Building the Kantorovich potential of six electrons on 11 sites of a triangular lattice

A finite lattice model has six electrons, at most one per site. Along two unit vectors at 60°, the sites are A (4,0), B (5,0), C (3,1), D (4,1), E (5,1), F (2,2), G (3,2), H (4,2), J (5,2), K (0,3), L (1,3):

       A B
      C D E
     F G H J
  K L

The Coulomb pair energy 120/r is rounded to w = 120, 69, 60, 45, 40, 35, 33, 28, 26 at squared distances r² = 1, 3, 4, 7, 9, 12, 13, 19, 21. The mean occupations are ρ = A 0.55, B 0.35, C 0.9, D 0.95, E 0.45, F 0.65, G 0.95, H 0.75, J 0.2, K 0.05, L 0.2. A plan is a mixture of configurations (lists of occupied sites) with these means, and V is the least mean repulsion of any plan. No quantum state with these occupations has less.

The pair energies are
    B   C   D   E   F   G   H   J  K   L
A 120 120 120  69  60  69  60  45 33  40
B      69 120 120  45  60  69  60 28  33
C         120  60 120 120  69  45 45  60
D             120  69 120 120  69 35  45
E                  45  69 120 120 28  35
F                     120  60  40 69 120
G                         120  60 45  69
H                             120 33  45
J                                 26  33
K                                    120

Given any potential u on the sites, call a configuration's repulsion minus its sum of u its net energy. If c is the lowest of the 462 net energies, averaging gives V ≥ c + Σ u_i ρ_i. Start from the Hartree potential Σ_{j≠i} w_ij ρ_j, rounded: u = A 463, B 454, C 498, D 543, E 465, F 437, G 508, H 475, J 387, K 256, L 336. The lowest are ABCGJL, ACEGJL, BCDGJL, with c = 1003 − 463 − 454 − 498 − 508 − 387 − 336 = −1643, so V ≥ −1643 + 2867.15 = 1224.15.

If every lowest configuration has at most k electrons in a set S, but ρ(S) > k, raising u on S by δ gains δ(ρ(S) − k), until a fuller configuration ties. Each step scans many sets for an S with a large gain. It lists the configurations that are lowest, then one that ties with them soonest and its present net energy.
1. S = CDFGH has ρ = 4.2 but gets at most 3 from ABCGJL, ACEGJL, BCDGJL. BCDFHJ has 4 there, at 1195 − 454 − 498 − 543 − 437 − 475 − 387 = −1599, so δ = 44. Now u = (463, 454, 542, 587, 465, 481, 552, 519, 387, 256, 336), c = −1775, V ≥ 1276.95.
2. S = DEGH has ρ = 3.1 but gets 2 from BCDFHJ, BCDGJL. ACEGHL has 3 there, at 1125 − 463 − 542 − 465 − 552 − 519 − 336 = −1752, so δ = 23. Now u = (463, 454, 542, 610, 488, 481, 575, 542, 387, 256, 336), c = −1821, V ≥ 1302.25.
3. S = ACDG has ρ = 3.35 but gets at most 3 from ACEGHL, BCDFHJ, BCDGJL. ACDEGL has 4 there, at 1236 − 463 − 542 − 610 − 488 − 575 − 336 = −1778, so δ = 43. Now u = (506, 454, 585, 653, 488, 481, 618, 542, 387, 256, 336), c = −1950, V ≥ 1317.3.
4. S = CFK has ρ = 1.6 but gets 1 from ACDEGL, ACDGJL, ACEGHL, BCDGJL. BCDFGJ has 2 there, at 1237 − 454 − 585 − 653 − 481 − 618 − 387 = −1941, so δ = 9. Now u = (506, 454, 594, 653, 488, 490, 618, 542, 387, 265, 336), c = −1959, V ≥ 1322.7.
5. S = CDEHJ has ρ = 3.25 but gets 3 from ACDEGL, ACDGJL, ACEGHL, BCDFGJ, BCDGJL. ACDEFH has 4 there, at 1332 − 506 − 594 − 653 − 488 − 490 − 542 = −1941, so δ = 18. Now u = (506, 454, 612, 671, 506, 490, 618, 560, 405, 265, 336), c = −2013, V ≥ 1327.2.
6. S = CDFGH has ρ = 4.2 but gets at most 4 from ACDEFH, ACDEGL, ACDGJL, ACEGHL, BCDFGJ, BCDGJL. CDEFGH has 5 there, at 1452 − 612 − 671 − 506 − 490 − 618 − 560 = −2005, so δ = 8. Now u = (506, 454, 620, 679, 506, 498, 626, 568, 405, 265, 336), c = −2045, V ≥ 1328.8.
7. S = ACDG has ρ = 3.35 but gets 3 from ACDEFH, BCDFGJ, CDEFGH. ACDGHL has 4 there, at 1297 − 506 − 620 − 679 − 626 − 568 − 336 = −2038, so δ = 7. Now u = (513, 454, 627, 686, 506, 498, 633, 568, 405, 265, 336), c = −2066, V ≥ 1331.25.
8. S = ABCDEGHJ has ρ = 5.1 but gets 5 from ACDEFH, ACDGHL, BCDFGJ, CDEFGH. ACDEGH has 6 there, at 1476 − 513 − 627 − 686 − 506 − 633 − 568 = −2057, so δ = 9. Now u = (522, 463, 636, 695, 515, 498, 642, 577, 414, 265, 336), c = −2111, V ≥ 1332.15.
9. S = ABFGHK has ρ = 3.3 but gets 3 from ACDEFH, ACDEGH, ACDGHL, BCDFGJ, CDEFGH. BCDFGH has 4 there, at 1401 − 463 − 636 − 695 − 498 − 642 − 577 = −2110, so δ = 1. Now u = (523, 464, 636, 695, 515, 499, 643, 578, 414, 266, 336), c = −2114, V ≥ 1332.45.
10. S = ABDEFGKL has ρ = 4.15 but gets 4 from ACDEFH, ACDEGH, ACDGHL, BCDFGH, BCDFGJ, CDEFGH. ACDEGL has 5 there, at 1236 − 523 − 636 − 695 − 515 − 643 − 336 = −2112, so δ = 2. Now u = (525, 466, 636, 697, 517, 501, 645, 578, 414, 268, 338), c = −2122, V ≥ 1332.75.
11. S = K has ρ = 0.05 but gets none from ACDEFH, ACDEGH, ACDEGL, ACDGHL, ADEFGH, BCDFGH, BCDFGJ, CDEFGH. ACDGHK has 1 there, at 1229 − 525 − 636 − 697 − 645 − 578 − 268 = −2120, so δ = 2. Now u = (525, 466, 636, 697, 517, 501, 645, 578, 414, 270, 338), c = −2122, V ≥ 1332.85.
12. S = ACFG has ρ = 3.05 but gets 3 from ACDEFH, ACDEGH, ACDEGL, ACDGHK, ACDGHL, ADEFGH, BCDFGH, BCDFGJ, CDEFGH. ACDFGJ has 4 there, at 1297 − 525 − 636 − 697 − 501 − 645 − 414 = −2121, so δ = 1. Now u = (526, 466, 637, 697, 517, 502, 646, 578, 414, 270, 338), c = −2125, V ≥ 1332.9.

The lowest configurations can now be mixed into ρ, and such a plan attains the bound:
probability | configuration | repulsion | sum of u
0.2 | BCDFGJ | 1237 | 3362
0.15 | ACDGHL | 1297 | 3422
0.15 | BCDFGH | 1401 | 3526
0.1 | ACDEGH | 1476 | 3601
0.1 | ADEFGH | 1341 | 3466
0.1 | CDEFGH | 1452 | 3577
0.05 | ACDEFH | 1332 | 3457
0.05 | ACDEGL | 1236 | 3361
0.05 | ACDGHK | 1229 | 3354
0.05 | ACEFGH | 1281 | 3406
Hence V = 0.2·1237 + 0.15·1297 + 0.15·1401 + 0.1·1476 + 0.1·1341 + 0.1·1452 + 0.05·1332 + 0.05·1236 + 0.05·1229 + 0.05·1281 = 1332.9, which is 101 below the mean field, Σ_{i<j} w_ij ρ_i ρ_j = 1433.9. Relative to that 101, the gap was 108% initially, 15% after step 3, 4.1% after step 6, 0.45% after step 9 and 0.050% after step 11.

Other starting points would have given:
trial potential | u, rounded | lowest | V ≥ | gap
zero | 0, 0, 0, 0, 0, 0, 0, 0, 0, 0, 0 | ABGJKL | 841 | 487%
the Fermi–Amaldi potential, 5/6 of Σ_{j≠i} w_ij ρ_j | 386, 378, 415, 453, 388, 364, 423, 396, 322, 213, 280 | ABFGJK | 1183.55 | 148%
the potential of ρ less the one unit of charge nearest the site (its own first) | 409, 376, 486, 537, 399, 395, 502, 445, 291, 183, 245 | ACEGHK | 1303.4 | 29%